The order of the low levels of He₂H₃⁵⁺ (trigonal bipyramid, R = 1.5 bohr)

Two electrons move in the continuum around fixed nuclei: H(1) and H(2) are the poles of a trigonal bipyramid with every edge R, and He(1), He(2) and H(3) go round its equator, where R = 1.5. In atomic units Ĥ = h₁ + h₂ + 1/r₁₂, with h = −∇²/2 − 1/r_H(1) − 1/r_H(2) − 2/r_He(1) − 2/r_He(2) − 1/r_H(3). Energies omit the nuclear repulsion, 2·1/1.5 + 6·2/1.5 + 4/1.5 + 1/2.449 ≈ 12.408. The point group is C2v, with H(1) at (0, 1.22, 0.12), He(1) at (0.75, 0, −0.31) and H(3) at (0, 0, 0.99) and the others placed by symmetry. Levels are numbered 1¹A₁, 2¹A₁, … in each sector. How much of their order can be proved?

Bounds are rounded outwards (lower ones down, upper ones up). Gaps come from the printed numbers.

The states of h below −1.13 are counted by the eigenvalues above 1 of its Birman–Schwinger kernel. Expanding that in 1925 Sturmians, with a bound on the rest, shows that eigenvalue number 30 is at most 0.956, so there are only 29: 12×a₁ + 7×b₁ + 7×b₂ + 3×a₂. Gaussian orbitals |i⟩ approximate those, and 4×a₁ + 2×b₂ + 2×b₁ + a₂ more allow for correlation. Bounds on their residuals prove h ≥ Σ eᵢ|i⟩⟨i| − 1.13(1 − P), where P projects on all 38. These are the main ones used below, with their radius about the centre of charge, their mean inverse distance from each kind of centre (which shows where they sit) and their e:

orbital | √⟨r²⟩ | ⟨1/r_H(1)⟩ | ⟨1/r_He(1)⟩ | ⟨1/r_H(3)⟩ | e
1a₁ | 0.944 | 0.75 | 1.33 | 0.81 | −5.849
1b₁ | 1.13 | 0.65 | 1.48 | 0.67 | −4.738
1b₂ | 1.38 | 0.99 | 0.74 | 0.69 | −3.881
2a₁ | 1.31 | 0.69 | 0.82 | 1.28 | −3.868
3a₁ | 1.7 | 0.88 | 0.71 | 0.61 | −2.966
4a₁ | 1.9 | 0.55 | 0.71 | 0.58 | −2.678
5a₁ | 1.8 | 0.56 | 0.66 | 0.75 | −2.502
2b₁ | 1.9 | 0.53 | 0.66 | 0.69 | −2.479

Without repulsion a configuration has its bare energy, the sum of its e. A state with an electron outside P is only known to lie above −5.849 − 1.13 = −6.979, a ceiling on every bound from these orbitals. Bazley's projection restores part of the repulsion: by Cauchy–Schwarz, 1/r₁₂ is at least the operator that is (Q r₁₂ Q)⁻¹ on a set Q of configurations and 0 elsewhere, so that replacement lowers every level. Here Q holds all 1444 products, and the true Ĥ in the same space gives upper bounds (20 s). Each gap is relative to the level's distance below the one-electron ion at −5.847.

level | leading configuration (uncertified) | its bare energy | lower | upper | gap
1¹A₁ | (1a₁)² 97% | −5.849 − 5.849 = −11.698 | −10.749 | −10.706 | 0.88%
1³B₁ | 1a₁ 1b₁ over 99% | −5.849 − 4.738 = −10.587 | −9.918 | −9.904 | 0.35%
1¹B₁ | 1a₁ 1b₁ 96% | −5.849 − 4.738 = −10.587 | −9.463 | −9.376 | 2.5%
1³B₂ | 1a₁ 1b₂ 99% | −5.849 − 3.881 = −9.730 | −9.094 | −9.076 | 0.56%
1³A₁ | 1a₁ 2a₁ 99% | −5.849 − 3.868 = −9.717 | −9.070 | −9.053 | 0.53%
1¹B₂ | 1a₁ 1b₂ 97% | −5.849 − 3.881 = −9.730 | −8.949 | −8.898 | 1.7%
2¹A₁ | 1a₁ 2a₁ 87% | −5.849 − 3.868 = −9.717 | −8.941 | −8.901 | 1.3%
3¹A₁ | (1b₁)² 74% | −4.738 − 4.738 = −9.476 | −8.560 | −8.492 | 2.6%
2³A₁ | 1a₁ 3a₁ 96% | −5.849 − 2.966 = −8.815 | −8.232 | −8.214 | 0.76%
4¹A₁ | 1a₁ 3a₁ 83% | −5.849 − 2.966 = −8.815 | −8.159 | −8.112 | 2.1%
1¹A₂ | 1b₁ 1b₂ 81% | −4.738 − 3.881 = −8.619 | −7.999 | −7.980 | 0.89%
1³A₂ | 1b₁ 1b₂ 97% | −4.738 − 3.881 = −8.619 | −7.984 | −7.963 | 0.99%
2³B₁ | 1b₁ 2a₁ 96% | −4.738 − 3.868 = −8.606 | −7.979 | −7.960 | 0.90%
3³A₁ | 1a₁ 4a₁ 94% | −5.849 − 2.678 = −8.527 | −7.972 | −7.951 | 1.0%
2¹B₁ | 1b₁ 2a₁ 66% | −4.738 − 3.868 = −8.606 | −7.968 | −7.949 | 0.90%
5¹A₁ | 1a₁ 4a₁ 79% | −5.849 − 2.678 = −8.527 | −7.897 | −7.853 | 2.2%
4³A₁ | 1a₁ 5a₁ 96% | −5.849 − 2.502 = −8.351 | −7.788 | −7.764 | 1.3%
3³B₁ | 1a₁ 2b₁ 93% | −5.849 − 2.479 = −8.328 | −7.783 | −7.764 | 0.99%

The same calculation puts every other level at −7.753 or above, so exactly 9·1 + 9·3 = 36 states lie lower, counting each level's spin and spatial degeneracy. The proved order is 1¹A₁ < 1³B₁ < 1¹B₁ < 1³B₂ < 1³A₁ < {1¹B₂, 2¹A₁} < 3¹A₁ < 2³A₁ < 4¹A₁ < {1¹A₂, 1³A₂, 2³B₁, 3³A₁, 2¹B₁} < 5¹A₁ < {4³A₁, 3³B₁}, with chains of overlapping enclosures in braces. Within braces, 1¹A₂ lies below 2³B₁, 3³A₁ and 2¹B₁.

Separate Temple–Lehmann bounds with correlated Gaussians narrow 1¹A₁ to [−10.710822, −10.710687], 1³B₁ to [−9.9056871, −9.9056727] and 1¹B₁ to [−9.3863157, −9.3862713].

Where one configuration makes up at least half of both a triplet and a singlet of the same symmetry, the best of these enclosures test Hund's rule. The means are those of the pure configuration in each spin:

configuration | levels | ⟨r₁₂⟩ | ⟨1/r₁₂⟩ | singlet − triplet | lower level
1a₁ 1b₁ | 1³B₁, 1¹B₁ | 1.62, 1.02 | 0.694, 1.32 | [0.5193570, 0.5194158] | triplet
1a₁ 1b₂ | 1³B₂, 1¹B₂ | 1.71, 1.42 | 0.669, 0.888 | [0.127, 0.196] | triplet
1a₁ 2a₁ | 1³A₁, 2¹A₁ | 1.68, 1.41 | 0.679, 0.924 | [0.112, 0.169] | triplet
1a₁ 3a₁ | 2³A₁, 4¹A₁ | 1.84, 1.79 | 0.620, 0.724 | [0.055, 0.120] | triplet
1b₁ 1b₂ | 1³A₂, 1¹A₂ | 1.69, 1.67 | 0.676, 0.735 | [−0.036, 0.004] | undecided
1b₁ 2a₁ | 2³B₁, 2¹B₁ | 1.71, 1.63 | 0.666, 0.796 | [−0.008, 0.030] | undecided
1a₁ 4a₁ | 3³A₁, 5¹A₁ | 1.98, 1.91 | 0.601, 0.743 | [0.054, 0.119] | triplet